Bose–Bose mixture on the chain at filling 1/2 + 1/2

Each site of the infinite chain holds any number of bosons a and b, with n = n_a + n_b. A site has 2 neighbours.
H = −Σ_⟨ij⟩ K_ij + Σ u_i, with K_ij = a_i†a_j + b_i†b_j + h.c. and u = (3/2)n_a(n_a − 1) + (3/2)n_b(n_b − 1) + (9/4)n_a n_b.
Bound e, the lowest energy per site at mean density ⟨n_a⟩ = 1/2 and ⟨n_b⟩ = 1/2.

Bounds and percentage ranges are rounded outwards (lower ends down, upper ends up), and the tail's coefficients down. Gaps and other percentages come from the printed numbers.

Anderson's bound writes H as a sum of overlapping cluster Hamiltonians h, each at least its lowest level. Single bonds need no chemical potential here. Each h conserves N = Σ n, so small N can be diagonalized (levels at or near the minimum are rounded down, to certified floors). For the tail of large N, h is bounded by a sum of one-site floors, since ±K_ij ≤ n_i + n_j, and minimizing over the composition gives u ≥ (21/16)n² − (3/2)n.
A bond has h = −K₁₂ + ½(u₁ + u₂). On |a, b⟩, |ab, 0⟩ (symmetrized) it is [0, −2; −2, 9/8]. For N = 0…4 the lowest levels, with their (N_a, N_b), are 0, −1 (1, 0), −1.5151 (1, 1), −1.347 (2, 1), −0.626 (2, 2). For whole n the floor is 0.65625n² − 1.75n ≥ 2n − 5.34375 on each end, so h ≥ 2N − 10.6875, which is at least −0.6875 from N = 5 on. So e ≥ −1.5151 ≥ −1.516.

For the star of bonds around a site, let h be 0.65u + 0.03n at the centre, plus the mean of 0.35u + 0.48n − K over its 2 neighbours. For N = 0…5 the lowest levels, with their (N_a, N_b), are 0, −0.58 (1, 0), −0.83 (1, 1), −0.8319 (2, 1), −0.651 (2, 2), −0.241 (3, 2). For whole n the floor is 0.85312n² − 1.945n ≥ 0.6n − 1.69188 on the centre and 0.22968n² − 0.5225n ≥ 0.6n − 1.32628 on each of 2 tips, so h ≥ 0.6N − 4.34444, which is at least −0.7445 from N = 6 on. The stars add up to H with u replaced by u + 0.51n, so e ≥ −0.51 − 0.8319 ≥ −1.342.

Trial states bound e from above. The best Gutzwiller product of one-site states that was found has probabilities P(0), P(1), … ≈ 0.241, 0.540, 0.197, 0.021, 0.001, <0.001, … with |⟨a⟩| = 0.66 and |⟨b⟩| = 0.66. From its unrounded amplitudes, on-site energy 0.682 and hopping −1.7686 give e ≤ −1.086. Products of clusters of 2 sites, holding 1/2 of the bonds, give −1.123. Matrix-product states of bond dimension 2, 4 and 8 give −1.179, −1.199 and −1.205.

In the table, a cluster's bonds first have equal weights within a class, each with its share of its ends. Then each u, n_a, n_b and bond gets its own weight. The chemical potential is optimized for every entry. Sectors up to the listed N are certified one by one, on symmetric states, which hold the lowest level by Perron–Frobenius. Gaps from the reweighted bounds to −1.205 are relative to T = 1.80, the size of the hopping energy in the matrix-product state.
clusters | sites | N ≤ | states in the largest sector | e ≥ (equal) | e ≥ (reweighted) | gap | seconds
bonds | 2 | 18 | 50 | −1.516 | −1.516 | 17% | 0.6
stars | 3 | 8 | 117 | −1.349 | −1.342 | 7.6% | 0.4
4 consecutive sites | 4 | 10 | 1568 | −1.307 | −1.293 | 4.9% | 3

Once averaged over the lattice's symmetries, a state has the same ⟨n⟩, ⟨u⟩ and ⟨K⟩ throughout each class, and reweighting exploits that. The optimum of the equally weighted 4 consecutive sites has these uncertified averages:
part | averages | its best share of the class's u or K
α: 2 sites of degree 1 | ⟨n⟩ = 1.00, ⟨u⟩ = 0.480 | 0.15
β: 2 sites of degree 2 | ⟨n⟩ = 1.00, ⟨u⟩ = 0.560 | 0.85
2 bonds α–β | ⟨K⟩ = 1.86 | 0.50
1 bond β–β | ⟨K⟩ = 1.79 | 0.50
After reweighting, ⟨u⟩ = 0.549 on sites and ⟨K⟩ = 1.84 on bonds. Leaving the weights of n, of u or of the bonds unoptimized gives −1.294, −1.304 or −1.302. With all weights free, also making equivalent sites agree on every P(n) up to n = 4 adds nothing visible. At the reweighted optimum (−1.293) the 4-site cluster has N = 4, and P(n) ≈ 0.212, 0.587, 0.190, 0.011, <0.001, … on a site of degree 2, against 0.220, 0.574, 0.192, 0.014, <0.001, … in the matrix-product state. Thus −1.293 ≤ e ≤ −1.205, and the Gutzwiller bound is too high by 6.6% to 12% of T.

With the hopping scaled by s, using reweighted 4 consecutive sites:
s | e ≥ | Gutzwiller e ≤
1/4 | −0.110 | −0.006
1/2 | −0.427 | −0.268
3/4 | −0.842 | −0.656
5/4 | −1.759 | −1.537
3/2 | −2.235 | −1.999
2 | −3.202 | −2.946
As e is concave in s, the true hopping energy at s = 1 is at least (−3.202 + 1.205)/1 = −1.997 and at most (−1.205 + 0.427)/0.5 = −1.556.